Local energies for the three-state quantum Potts model on two triangles that share a side

The bonds ⟨ij⟩ are 1–2, 1–3, 2–3, 2–4, 3–4. Each site has one of three colours. A bond with equal colours has energy J, and each change of one site's colour has amplitude −h. Enclose the lowest eigenvalue E₀ for
  (a) J = 4 on 2–3 and 3 elsewhere; h = 1 on sites 1, 4 and 3 elsewhere
  (b) J = −1 on 2–3 and 4 elsewhere; h = 2 on sites 1, 4 and 1 elsewhere

Bounds are rounded outwards (lower ones down, upper ones up). Percentages come from the rounded numbers as printed.

(a) No off-diagonal element is positive, so by Perron–Frobenius some ground state is nonnegative and has every symmetry. Up to the site permutations (1 4) and (2 3), and renaming the colours, the amplitudes (with their weights) are ψ₁ on AAAA (3), ψ₂ on AAAB (12), ψ₃ on AABA (12), ψ₄ on AABB (12), ψ₅ on AABC (24), ψ₆ on ABBA (6), ψ₇ on ABBC (6), ψ₈ on ABCA (6). The weight w counts the configurations that share an amplitude. H is symmetric for the squared norm Σ wψ², and ⟨H⟩ = Σ wψ(Hψ)/Σ wψ². On the amplitudes, H acts as
  (Hψ)₁ = 16ψ₁ − 4ψ₂ − 12ψ₃
  (Hψ)₂ = −ψ₁ + 9ψ₂ − 6ψ₄ − 6ψ₅ − ψ₆ − ψ₇
  (Hψ)₃ = −3ψ₁ + 3ψ₃ − 2ψ₄ − 2ψ₅ − 3ψ₆ − 3ψ₈
  (Hψ)₄ = −6ψ₂ − 2ψ₃ + 6ψ₄ − 8ψ₅
  (Hψ)₅ = −3ψ₂ − ψ₃ − 4ψ₄ − ψ₅ − 3ψ₇ − ψ₈
  (Hψ)₆ = −2ψ₂ − 6ψ₃ + 4ψ₆ − 2ψ₇ − 6ψ₈
  (Hψ)₇ = −2ψ₂ − 12ψ₅ − 2ψ₆ + 4ψ₇
  (Hψ)₈ = −6ψ₃ − 4ψ₅ − 6ψ₆
The row sums are 0, −6, −10, −10, −13, −12, −12, −16, so E₀ ≥ −16 (Gershgorin).

For any positive ψ, the lowest level is a weighted average of the entry-by-entry ratios Hψ/ψ, as the overlap of ψ with that nonnegative ground state shows. So the least ratio is a lower bound (Barta), while ⟨H⟩ is an upper bound. ψ = (3, 4, 4, 4, 5, 5, 5, 6) gives Hψ = (−16, −31, −48, −48, −58, −58, −58, −74), with ratios of about −5.33, −7.75, −12, −12, −11.6, −11.6, −11.6, −12.33. The least gives E₀ ≥ −37/3 ≥ −12.3334, and ⟨H⟩ = (−144 − 1488 − 2304 − 2304 − 6960 − 1740 − 1740 − 2664)/(27 + 192 + 192 + 192 + 600 + 150 + 150 + 216) = −6448/573 ≤ −11.2530.

ψ = (5, 7, 9, 8, 10, 11, 10, 14) gives Hψ = (−56, −71, −99, −92, −116, −128, −116, −160), with ratios of about −11.2, −10.14, −11, −11.5, −11.6, −11.64, −11.6, −11.43. The least gives E₀ ≥ −128/11 ≥ −11.6364, and ⟨H⟩ = (−840 − 5964 − 10692 − 8832 − 27840 − 8448 − 6960 − 13440)/(75 + 588 + 972 + 768 + 2400 + 726 + 600 + 1176) ≤ −11.3642.

Hence −11.6364 ≤ E₀ ≤ −11.3642, a gap of 2.4% of the trial energy's depth below the best unsymmetrized configuration (at 0). Numerically (uncertified) E₀ ≈ −11.3727, so the lower bound has 97% of the slack.

(b) Now
  (Hψ)₁ = 15ψ₁ − 8ψ₂ − 4ψ₃
  (Hψ)₂ = −2ψ₁ + 5ψ₂ − 2ψ₄ − 2ψ₅ − 2ψ₆ − 2ψ₇
  (Hψ)₃ = −ψ₁ + 7ψ₃ − 4ψ₄ − 4ψ₅ − ψ₆ − ψ₈
  (Hψ)₄ = −2ψ₂ − 4ψ₃ + 8ψ₄ − 6ψ₅
  (Hψ)₅ = −ψ₂ − 2ψ₃ − 3ψ₄ + ψ₅ − ψ₇ − 2ψ₈
  (Hψ)₆ = −4ψ₂ − 2ψ₃ − ψ₆ − 4ψ₇ − 2ψ₈
  (Hψ)₇ = −4ψ₂ − 4ψ₅ − 4ψ₆ − ψ₇
  (Hψ)₈ = −2ψ₃ − 8ψ₅ − 2ψ₆
The row sums are 3, −5, −4, −4, −8, −13, −13, −12, so E₀ ≥ −13.

ψ = (2, 3, 2, 2, 3, 6, 6, 5) gives Hψ = (−2, −23, −19, −16, −26, −56, −54, −40), with ratios of about −1, −7.67, −9.5, −8, −8.67, −9.33, −9, −8. The least gives E₀ ≥ −19/2 = −9.5, and ⟨H⟩ = (−12 − 828 − 456 − 384 − 1872 − 2016 − 1944 − 1200)/(12 + 108 + 48 + 48 + 216 + 216 + 216 + 150) = −1452/169 ≤ −8.5917.

ψ = (4, 7, 5, 5, 7, 15, 15, 11) gives Hψ = (−16, −57, −43, −36, −62, −135, −131, −96), with ratios of about −4, −8.14, −8.6, −7.2, −8.86, −9, −8.73, −8.73. The least gives E₀ ≥ −9, and ⟨H⟩ = (−192 − 4788 − 2580 − 2160 − 10416 − 12150 − 11790 − 6336)/(48 + 588 + 300 + 300 + 1176 + 1350 + 1350 + 726) = −8402/973 ≤ −8.6351.

Hence −9 ≤ E₀ ≤ −8.6351, a gap of 4.8% of the trial energy's depth below the best unsymmetrized configuration (at −1). Numerically E₀ ≈ −8.6584, so the lower bound has 94% of the slack.